Cluster expansion of a lattice gas on the lattice of coupled ladders: how to share the energy among clusters

The infinite lattice of coupled ladders has sites (0,0), (3,0), repeated with periods (0,3) and (7,0), with metric R² = x² + y². Each site has an occupation n = 0 or 1, and H = Σ V nᵢnⱼ + Σ W nᵢnⱼnₖ − Σ μ nᵢ, counting each pair once, with couplings labelled by symmetry class. W acts on every image of the right triangle (0,0), (3,0), (0,3) (2 per site).

class | R² | example | pairs per site
1 | 9 | (0,0) to (0,3) | 1
1′ | 9 | (0,0) to (3,0) | 1/2
2 | 16 | (−4,0) to (0,0) | 1/2

Bound the ground-state energy per site, E₀, for (V₁, V₁′, V₂, W, μ) = (4, −1, 3, 2, 17), (20, −4, −17, 8, 41) and (12, 10, −6, 3, 32).

With spatial averages θ = ⟨n⟩, P = ⟨nᵢnⱼ⟩ and T = ⟨nᵢnⱼnₖ⟩, the energy per site is E = V₁P₁ + (1/2)V₁′P₁′ + (1/2)V₂P₂ + 2WT − μθ. If a cluster's energy ε averages to E over its symmetry images, then E₀ ≥ min ε. Equal shares divide each coefficient by the number of such terms in the cluster. Optimized shares, from a linear program, move weight between terms that are congruent under the lattice's symmetries. Consistent marginals also allow differences of congruent products that are not in H, which average to zero too. Every bound is checked exactly on all states. The clusters need not be nested, and a site's letter also stands for its value.

sites | cluster | terms in θ, P₁, P₁′, P₂, T | states up to symmetry
5 | a (0,−3), b (0,0), c (3,0), d (7,0), e (0,3) | 5, 2, 1, 1, 2 | 24
8 | a (−7,0), b (−4,0), c (0,0), d (3,0), e (−7,3), f (−4,3), g (0,3), k (3,3) | 8, 4, 4, 2, 8 | 76
9 | a (−4,−3), b (0,−3), c (3,−3), d (−4,0), e (0,0), f (3,0), g (−4,3), k (0,3), l (3,3) | 9, 6, 3, 3, 8 | 288
12 | a (−7,−3), b (−4,−3), c (0,−3), d (3,−3), e (−7,0), f (−4,0), g (0,0), k (3,0), l (−7,3), m (−4,3), o (0,3), p (3,3) | 12, 8, 6, 3, 16 | 1120

The 5-site cluster can be checked by hand. The table below lists its states up to symmetry, with their sums of the terms in θ, P₁, P₁′, P₂, T, and their energies.
For (4, −1, 3, 2, 17), equal shares for (θ, P₁, P₁′, P₂, T) are (−17/5, 2, −1/2, 3/2, 2), which gives ε₁ ≥ −121/10. Adding (7/30)(a + e) + (19/10)d + (1/15)c − (73/30)b, which averages to 0, gives ε₁′ ≥ −29/3.
For (20, −4, −17, 8, 41), equal shares are (−41/5, 10, −2, −17/2, 8), which gives ε₂ ≥ −413/10. Adding −(81/20)(a + e) + (167/10)d + (57/10)c − (143/10)b, which averages to 0, gives ε₂′ ≥ −27.
For (12, 10, −6, 3, 32), equal shares are (−32/5, 6, 5, −3, 3), which gives ε₃ ≥ −143/5. Adding (7/30)(a + e) + (47/5)d + (16/15)c − (164/15)b, which averages to 0, gives ε₃′ ≥ −53/3.

abcde | sums of its terms | 10ε₁ | 6ε₁′ | 10ε₂ | 4ε₂′ | 5ε₃ | 6ε₃′
00000 | 0, 0, 0, 0, 0 | 0 | 0 | 0 | 0 | 0 | 0
00001 | 1, 0, 0, 0, 0 | −34 | −19 | −82 | −49 | −32 | −37
00010 | 1, 0, 0, 0, 0 | −34 | −9 | −82 | 34 | −32 | 18
00011 | 2, 0, 0, 0, 0 | −68 | −28 | −164 | −15 | −64 | −19
00100 | 1, 0, 0, 0, 0 | −34 | −20 | −82 | −10 | −32 | −32
00101 | 2, 0, 0, 0, 0 | −68 | −39 | −164 | −59 | −64 | −69
00110 | 2, 0, 0, 1, 0 | −53 | −20 | −249 | −10 | −79 | −32
00111 | 3, 0, 0, 1, 0 | −87 | −39 | −331 | −59 | −111 | −69
01000 | 1, 0, 0, 0, 0 | −34 | −35 | −82 | −90 | −32 | −104
01001 | 2, 1, 0, 0, 0 | −48 | −42 | −64 | −99 | −34 | −105
01010 | 2, 0, 0, 0, 0 | −68 | −44 | −164 | −56 | −64 | −86
01011 | 3, 1, 0, 0, 0 | −82 | −51 | −146 | −65 | −66 | −87
01100 | 2, 0, 1, 0, 0 | −73 | −58 | −184 | −108 | −39 | −106
01101 | 3, 1, 1, 0, 1 | −67 | −53 | −86 | −85 | −26 | −89
01110 | 3, 0, 1, 1, 0 | −92 | −58 | −351 | −108 | −86 | −106
01111 | 4, 1, 1, 1, 1 | −86 | −53 | −253 | −85 | −73 | −89
10001 | 2, 0, 0, 0, 0 | −68 | −38 | −164 | −98 | −64 | −74
10011 | 3, 0, 0, 0, 0 | −102 | −47 | −246 | −64 | −96 | −56
10101 | 3, 0, 0, 0, 0 | −102 | −58 | −246 | −108 | −96 | −106
10111 | 4, 0, 0, 1, 0 | −121 | −58 | −413 | −108 | −143 | −106
11001 | 3, 2, 0, 0, 0 | −62 | −49 | −46 | −108 | −36 | −106
11011 | 4, 2, 0, 0, 0 | −96 | −58 | −128 | −74 | −68 | −88
11101 | 4, 2, 1, 0, 2 | −61 | −48 | 12 | −62 | −13 | −72
11111 | 5, 2, 1, 1, 2 | −80 | −48 | −155 | −62 | −60 | −72

For (4, −1, 3, 2, 17), take vacancies only where 2x + 7y ≡ 6 mod 14 (4-site cell). Its moments (θ, P₁, P₁′, P₂, T) are (3/4, 1/2, 1/2, 1/2, 1/4), so E₀ ≤ −37/4. The table gives a lowest state of each cluster under equal shares, and its lower bounds. Gaps, in brackets, are relative to the ordering energy (a uniformly random configuration’s energy minus this one’s), −27/4 + 37/4 = 5/2. Consistent marginals gain nothing over optimized shares on these clusters.

sites | lowest state | equal | optimized
5 | 10111 | −121/10 (114%) | −29/3 (17%)
8 | 10111101 | −10 (30%) | −37/4
9 | 111100111 | −101/9 (79%) | −37/4
12 | 111100001111 | −32/3 (57%) | −37/4

So E₀ = −37/4. On 5 sites equal shares pick 10111, which, averaged over the cluster's symmetries, gives ⟨b⟩ = 0 but ⟨a⟩ = 1, although these are congruent.

For (20, −4, −17, 8, 41), take particles only where y ≡ 0 mod 2 (4-site cell). Its moments are (1/2, 0, 1/2, 1/2, 0), so E₀ ≤ −103/4. Gaps, in brackets, are relative to the ordering energy, −129/8 + 103/4 = 77/8. Consistent marginals gain nothing over optimized shares on these clusters.

sites | lowest state | equal | optimized
5 | 10111 | −413/10 (162%) | −27 (13%)
8 | 01101111 | −105/4 (5.2%) | −103/4
9 | 111000111 | −103/3 (89%) | −103/4
12 | 111100001111 | −103/3 (89%) | −103/4

So E₀ = −103/4.

For (12, 10, −6, 3, 32), take particles only where x + y ≡ 0 mod 2 (4-site cell). Its moments are (1/2, 0, 0, 1/2, 0), so E₀ ≤ −35/2. Gaps, in brackets, are relative to the ordering energy, −47/4 + 35/2 = 23/4. Consistent marginals gain nothing over optimized shares on these clusters. An entry “same” repeats the bound to its left.

sites | lowest state | equal | optimized
5 | 10111 | −143/5 (193%) | −53/3 (2.9%)
8 | 01101001 | −35/2 | same
9 | 111000111 | −20 (43%) | −35/2
12 | 111100001111 | −20 (43%) | −35/2

So E₀ = −35/2.

The linear programs for the two largest clusters took 0.1 s on 9 sites and 0.5 s on 12 sites.